Lower bounds from smaller clusters, for charges (−1, +1, −1, +2) of masses (2, 1.5, 1.5, 1)

Four point charges move in continuous three-dimensional space, with H = Σ pᵢ²/2mᵢ + Σᵢ<ⱼ qᵢqⱼ/rᵢⱼ and ħ = 1. Particles 1 to 4 have charges −1, +1, −1, +2 and masses 2, 1.5, 1.5, 1. E is the bottom of the spectrum, at zero total momentum. Labels such as 12 name groups of particles. Bound E by splitting H.

Bounds are rounded outwards (lower ones down, upper ones up). Gaps, and percentages of them, come from the printed numbers.

If H is split into pieces, E is at least the sum of their ground energies. An attraction −g/r with kinetic energy νk²/2, where the momentum k is conjugate to the separation, has the ground energy −g²/(2ν). An isolated pair has ν = 1/mᵢ + 1/mⱼ:
attracting pairs | g | ν | energy alone
12 | 1 | 7/6 | −3/7
14 | 2 | 1.5 | −4/3
23 | 1 | 4/3 | −0.375
34 | 2 | 5/3 | −1.2

Drop the repulsions (13, 24) and divide each particle's kinetic energy equally among its attractions. Rounded down, the pairs get ν₁₂ = 7/12; ν₁₄ = 0.75; ν₂₃ = 2/3; ν₃₄ = 5/6, so E ≥ −½[1/(7/12) + 4/0.75 + 1/(2/3) + 4/(5/6)] ≥ −6.6739. Better, particle 1 gives 0.26 to 12 and 0.74 to 14; 2 gives 0.51 to 12 and 0.49 to 23; 3 gives 0.22 to 23 and 0.78 to 34; 4 gives 0.58 to 14 and 0.42 to 34. Then ν₁₂ = 0.47; ν₁₄ = 0.95; ν₂₃ = 0.4733; ν₃₄ = 0.94, and E ≥ −½[1/0.47 + 4/0.95 + 1/0.4733 + 4/0.94] ≥ −6.3532.

At zero total momentum p₁ can be eliminated, and any combination Σcₙpₙ with cⱼ − cᵢ = 1 (and c₁ = 0) is conjugate to the separation of i and j. A semidefinite program picks
k₁₂ = p₂ + 0.403p₃ + 0.26p₄, ν₁₂ = 0.733
k₁₄ = 0.364p₂ + 0.559p₃ + p₄, ν₁₄ = 1.239
k₂₃ = −0.545p₂ + 0.455p₃ + 0.127p₄, ν₂₃ = 0.767
k₃₄ = −0.175p₂ − 0.614p₃ + 0.386p₄, ν₃₄ = 1.326
To three decimals, Σνk² is 1.166p₂² + 1.165p₃² + 1.498p₄² + p₂·p₃ + 0.998p₂·p₄ + 0.999p₃·p₄, and twice the kinetic energy is 1.167p₂² + 1.167p₃² + 1.5p₄² + p₂·p₃ + p₂·p₄ + p₃·p₄. Unrounded, the latter minus the former is positive semidefinite. So E ≥ −½[1/0.733 + 4/1.239 + 1/0.767 + 4/1.326] ≥ −4.4566.

A triple can also keep part of a repulsion. Each takes a positive part of the kinetic form, which fixes its three ν (rounded here, with their shares of the isolated values; the rest of each is spent in triples that lack that pair). Its energy is at least inf (hφ)/φ for its Hamiltonian h and any φ > 0 (Barta). Here log φ is a polynomial of 255 terms in compactified distances, and Bernstein expansions verify the infimum. With optimized shares:
124: potential −1/r₁₂ − 0.8/r₁₄ + 1/r₂₄, with ν₁₂ = 0.9038 (77%), ν₁₄ = 0.5893 (39%), ν₂₄ = 0.3238 (19%). Its pair 12 alone would have −0.5532, and the triple is above −0.55840.
234: potential −1/r₂₃ − 0.8/r₃₄ + 1/r₂₄, with ν₂₃ = 1.0241 (77%), ν₃₄ = 0.6756 (41%), ν₂₄ = 0.2323 (14%). Its pair 23 alone would have −0.4882, and the triple is above −0.49450.
134: potential −1.2/r₁₄ − 1.2/r₃₄ + 1/r₁₃, with ν₁₄ = 0.8955 (60%), ν₃₄ = 0.9619 (58%), ν₁₃ = 0.2311 (20%). Its pair 14 alone would have −0.8040, and the triple is above −0.96297.
No attraction goes to 123. So E ≥ −0.55840 − 0.49450 − 0.96297 ≥ −2.0159.

From above, 200 correlated Gaussians give E ≤ −1.9045, in ball arithmetic. Relative to that energy:
pieces | E ≥ | gap | seconds
pairs, equal shares | −6.6739 | 250% | –
pairs, tuned shares | −6.3532 | 234% | –
pairs, mixed momenta | −4.4566 | 134% | 0.03
triples | −2.0159 | 5.8% | 61
Thus −2.0159 ≤ E ≤ −1.9045, from the row for triples. Triples close 96% of the gap that pairs leave.

The rest is uncertified. The triples' own trial energies add up to −2.0038, so up to about 11% of their gap comes from bounding them, and the rest from the splitting. With the repulsions dropped, the best triples would give about −4.33. In the Gaussian state the repulsion is 0.708 (13) and 0.214 (24), or 36% of the pairs' gap of 2.5521. Each triple's mean in that state exceeds its bound. The last column is the loss, relative to |E|, of the best splitting without that triple and its copies.
triple | mean | excess, over all copies | loss without it
124 | −0.52110 | 0.03730 | 24%
234 | −0.45355 | 0.04095 | 23%
134 | −0.92994 | 0.03303 | 45%

The relaxations' optimal ⟨1/r⟩, beside the Gaussian state's:
pairs | coupling | pairs' optimum | triples' optimum | Gaussians
12 | −1 | 1.36 | 0.52 | 0.116
13 | +1 | dropped | 0.61 | 0.708
14 | −2 | 1.61 | 1.1 | 1.22
23 | −1 | 1.30 | 0.53 | 0.119
24 | +2 | dropped | 0.33 | 0.107
34 | −2 | 1.51 | 0.97 | 1.03